Ground state of 22 particles with the logarithmic repulsion −ln r on a ring torus

22 identical classical particles lie on the torus (ρ − 1.25)² + z² = 1 (ρ is the distance from the z axis). Each of the 231 pairs adds v = −ln r, with r the straight-line distance. Enclose the lowest energy E₀ over all configurations.

Bounds are rounded outwards (lower ones down, upper ones up). Gaps come from the printed bounds.

The tangent in r² at r = 3.26 gives v ≥ −0.68173 − 0.047048r² (rounded outwards). All points lie in a ball of squared radius 5.0625, so Σ_pairs r² ≤ 2450.25, and E₀ ≥ −272.8. A regular 22-gon at ρ = 2.25 has the distances 0.64, 1.268, 1.869, 2.433, 2.947, 3.401, 3.786, 4.093, 4.318, 4.454, 4.5. Unrounded, they give v = 0.4456, −0.2373, −0.6256, −0.8891, −1.081, −1.224, −1.331, −1.409, −1.463, −1.494, −1.504, so E₀ ≤ −221.32.

The best of 600 numerical descents (point group D11d), with its particles grouped by place on the meridian, and with distances and energies from the unrounded positions:
particles | ρ | z | azimuths φ (°) | nearest r | Σv within
11 | 2.118 | 0.496 | 0 33 65 98 131 164 196 229 262 295 327 | 1.161 | −54.472
11 | 2.118 | −0.496 | 16 49 82 115 147 180 213 245 278 311 344 | 1.161 | −54.472
Pairs between rows add −118.972. The total, verified and rounded up, gives E₀ ≤ −227.916.

Let K(x, x′) = Σ_m K_m(s, s′) cos m(φ − φ′), s being the place on the meridian. If each K_m is a positive semidefinite form in a few functions of s, then Σ_ij K, with i = j included, is a sum of squares. Subtracting it and sharing the one-body terms among the pairs gives E₀ ≥ 231 min [v − 2K(x, x′) + W(x) + W(x′)] with W = −K(x, x)/21. With functions adapted to the trial configuration above, a semidefinite program picks K at sampled positions, and the minimum is then bounded rigorously on small cells that cover all positions. Its dual, the relaxed optimum, is a pair distribution that no configuration need have. The table gives its (uncertified) particle count and mean z in zones cut midway between the rows above, omitting zones with under 0.01 and merging neighbours whose means nearly coincide. Gaps are relative to 22a|v′(a)| = 22.0, with a = 1.16 the median nearest distance.
functions for m = 0, 1, … | relaxed optimum | lower bound | gap | seconds
4 2 2 1 | 22 at ≈0 | −238.8 | 49% | 4.7
6 3 3 2 1 1 | 11.1 at 0.44, 10.9 at −0.45 | −230.32 | 11% | 5.7
8 5 5 4 3 2 2 1 | 11 at 0.48, 11 at −0.48 | −228.405 | 2.2% | 7.6
12 9 7 6 5 4 4 3 3 2 1 1 | 11 at 0.49, 11 at −0.49 | −227.951 | 0.16% | 14

A harmonic costs nothing on a thin ring where its own sum vanishes. On the trial's first row of 11, the unrounded angles give Σ_ij cos m(φ − φ′) = 0, 0, 0, 0, 0, 0, 0, 0, 0, 0, 121 for m = 1 to 11. Most of the best kernel's gap of 0.035 is lost in passing from sampled positions to whole cells.

In all, −227.951 ≤ E₀ ≤ −227.916, a gap of 0.16% against the tangent's 204%.